Metropolis dynamics of the Lifson–Roig helix–coil model

Each residue of an infinite chain is coil (c) or helical (h). A configuration's weight has a factor 3/2 for each h between two h's and 1/10 for each h that is next to a c. Each site flips at the rate min(1, new weight/old weight). Bound the generator's gap Δ in equilibrium.

All bounds are rounded outwards (lower ones down, upper ones up), and net rates are rounded down. The percentage width comes from the printed bounds.

Minus the generator is H = Σhᵢ, where hᵢ flips site i (the dot), and is a projector times the sum g of its two rates:
context | c → h | h → c | g
cc·cc cc·ch cc·hc ch·cc ch·ch hc·cc hc·ch hc·hc | 1/10 | 1 | 11/10
cc·hh ch·hc hc·hh hh·cc hh·ch | 1 | 2/3 | 5/3
ch·hh hh·hc | 1 | 2/45 | 47/45
hh·hh | 1 | 2/675 | 677/675

Path coupling gives Δ ≥ κ if a one-site difference between two copies always heals faster, by κ, than it spreads. It spreads to a neighbour at the difference of that neighbour's two flip rates. The worst contexts, one for each net rate:
context | healing rate | spreading rates at offsets −2,−1,1,2 | net
ccch·hhhc | 47/45 | 9/10, 1/3, 448/675, 28/45 | −1.48
ccch·hhcc | 47/45 | 9/10, 1/3, 43/45, 1/3 | −133/90
chhh·hhhc | 677/675 | 28/45, 448/675, 448/675, 28/45 | −353/225
cchh·hhhc | 677/675 | 1/3, 43/45, 448/675, 28/45 | −1.58
cchh·hhcc | 677/675 | 1/3, 43/45, 43/45, 1/3 | −1.58
So it fails.

On 2 free sites (in parentheses) between fixed ones, the slowest blocks of H are
cc(cc,ch,hc,hh)hc (and 3 more with this spectrum): [[6,−3,−3,0], [−30,60,0,−30], [−30,0,60,−30], [0,−20,−20,40]]/30, characteristic polynomial x(x − 2)(15x² − 53x + 27), eigenvalues 0, (53 − √1189)/30, 2, (53 + √1189)/30
ch(cc,ch,hc,hh)hc: [[18,−9,−9,0], [−90,180,0,−90], [−90,0,180,−90], [0,−4,−4,8]]/90, characteristic polynomial x(x − 2)(225x² − 515x + 69), eigenvalues 0, 0.143, 2, 2.15
ch(cc,ch,hc,hh)hh (and 1 more with this spectrum): [[1485,−1350,−135,0], [−900,2250,0,−1350], [−1350,0,2700,−1350], [0,−60,−4,64]]/1350, eigenvalues 0, 0.508, 1.94, 2.37
hh(cc,ch,hc,hh)hh: [[1350,−675,−675,0], [−450,1125,0,−675], [−450,0,1125,−675], [0,−2,−2,4]]/675, characteristic polynomial x(3x − 5)(2025x² − 7437x + 4082), eigenvalues 0, 0.672, 5/3, 3.00

On 3 free sites, the slowest blocks of H are
cc(ccc,cch,chc,chh,hcc,hch,hhc,hhh)hc (and 3 more with this spectrum): [[27,−9,−9,0,−9,0,0,0], [−90,189,0,−90,0,−9,0,0], [−90,0,189,−90,0,0,−9,0], [0,−60,−60,210,0,0,0,−90], [−90,0,0,0,108,−9,−9,0], [0,−90,0,0,−90,270,0,−90], [0,0,−90,0,−90,0,270,−90], [0,0,0,−60,0,−4,−4,68]]/90, eigenvalues 0, 0.317, 1.18, 1.51, 2, …
ch(ccc,cch,chc,chh,hcc,hch,hhc,hhh)hc: [[405,−135,−135,0,−135,0,0,0], [−1350,2835,0,−1350,0,−135,0,0], [−1350,0,4050,−1350,0,0,−1350,0], [0,−900,−900,3150,0,0,0,−1350], [−1350,0,0,0,2835,−135,−1350,0], [0,−1350,0,0,−1350,4050,0,−1350], [0,0,−900,0,−900,0,3150,−1350], [0,0,0,−60,0,−4,−60,124]]/1350, eigenvalues 0, 0.133, 1.20, 1.39, 2.25, …

The transfer matrix on cc, ch, hc, hh is [[10,10,0,0], [0,0,1,1], [10,10,0,0], [0,0,1,15]]/10. From x(50x³ − 125x² + 70x + 7) = 0 its top eigenvalue is 1.515, with left vector (1, 1, 0.5147, 6.796) and right (1, 0.5147, 1, 6.796). Unrounded, these give P(ccc) = 0.01369, P(cch) = 0.00705, P(chc) = 0.00137, P(chh) = 0.00930, P(hcc) = 0.00705, P(hch) = 0.00363, P(hhc) = 0.00930, P(hhh) = 0.94861.

Upper bounds. A test function Σₓe^(ikx)uₓ gives Δ ≤ f/S, its Dirichlet form over its variance, per site. Below, [w] is 1 where the string w occurs and 0 elsewhere. For u = [c] at k = 0, f sums probability × rate × |change|² over one direction of each move that contributes: c(h→c)c 0.00137 × 1 × 1; c(h→c)hc 0.0000904 × 1 × 1; c(h→c)hh 0.00921 × 2/3 × 1; ch(h→c)c 0.0000904 × 1 × 1; ch(h→c)hc 0.0000895 × 2/3 × 1; ch(h→c)hh 0.00913 × 2/45 × 1; hh(h→c)c 0.00921 × 2/3 × 1; hh(h→c)hc 0.00913 × 2/45 × 1; hh(h→c)hh 0.930 × 2/675 × 1. S is the Fourier sum of the covariances at all distances, and both come from unrounded values. The best few distinct bounds from each length of string, with k the best multiple of π/2 or π/3 for each u:
u | mean | covariance at distance 0, 1, … | k | S | f | Δ ≤
[c] | 0.0314 | 0.0304, 0.0198, 0.0141 | 0 | 0.166 | 0.0175 | 0.106
[cc] | 0.0207 | 0.0203, 0.0133, 0.00861 | 0 | 0.1060 | 0.01794 | 0.170
[hh] | 0.958 | 0.0403, 0.0310, 0.0218 | 0 | 0.251 | 0.0270 | 0.108
[ccc] | 0.0137 | 0.0135, 0.00885, 0.00578 | 0 | 0.0685 | 0.0162 | 0.237
[hhh] | 0.949 | 0.0487, 0.0395, 0.0304 | 0 | 0.335 | 0.0404 | 0.121
[hhhh] | 0.939 | 0.0569, 0.0478, 0.0388, 0.0298 | 0 | 0.433 | 0.0591 | 0.137
Optimizing u on 3, 4, 5, 7, 9 sites (4, 8, 16, 64, 256 parameters, 0.7 s) gives Δ ≤ 0.101, 0.0978, 0.0956, 0.0928, 0.0912 at k = 0.

Lower bounds. Let εₘ be the least nonzero level of m consecutive terms with the worst fixed boundary. Terms more than 2 apart commute, so their products are ≥ 0, and ‖h‖ ≤ 5/3. Squaring the block and adding its translates, as Knabe did, then gives Δ ≥ (mεₘ − 2² × 5/3)/(m − 2), which no length below makes positive. More flexibly, a semidefinite program makes Σᵢⱼhᵢhⱼ/(m − |i − j|) − γΣhᵢ/m + Y⊗1 − 1⊗Y ≥ 0 on the block, where Y acts on the excited states of m − 1 terms, within each class of strings that they connect. Over all translates Y cancels and only distant products are missing, so H² ≥ γH and Δ ≥ γ.
m | largest matrix | εₘ ≥ | that boundary | unknowns in Y | γ | seconds
3 | 8 | 0.1332 | ch…hc | 96 | fails (≈ −0.037) | 0.04
4 | 16 | 0.1076 | ch…hc | 448 | fails (≈ −0.027) | 0.1
5 | 32 | 0.0921 | ch…hc | 1920 | fails (≈ −0.0036) | 2
6 | 64 | 0.0836 | ch…hc | 7936 | 0.0108 | 82
7 | 128 | 0.0783 | ch…hc | – | not run | 0.09
8 | 256 | 0.0749 | ch…hc | – | not run | 0.5

What mattered at m = 6. Each version of that inequality is limited by a worst block state (uncertified), whose products at distance 0, 1, … add up to about the best γ, in units of its energy. With Y = 0 it has 12, 16, 22, 22, 16, 12% of its energy on successive terms (averaged over degenerate states), whereas Y forces equal shares.
version | % of its energy in the leading contexts | products by distance | γ
Y = 0 | cc·hh: 22, hh·cc: 22, ch·hc: 10, ch·hh: 7, the rest: 39 | 1.450, −1.216, −0.497, 0.003, 0.005, 0.001 | none
no products beyond distance 2 | cc·hh: 26, hh·cc: 26, ch·hc: 9, cc·hc: 5, the rest: 34 | 1.474, −1.017, −0.490 | none
full | cc·hh: 28, hh·cc: 28, ch·hc: 6, ch·hh: 6, the rest: 32 | 1.4880, −1.1202, −0.3787, 0.0042, 0.0110, 0.0065 | 0.0108

So 0.0108 ≤ Δ ≤ 0.0912, a width of 88% of the upper bound.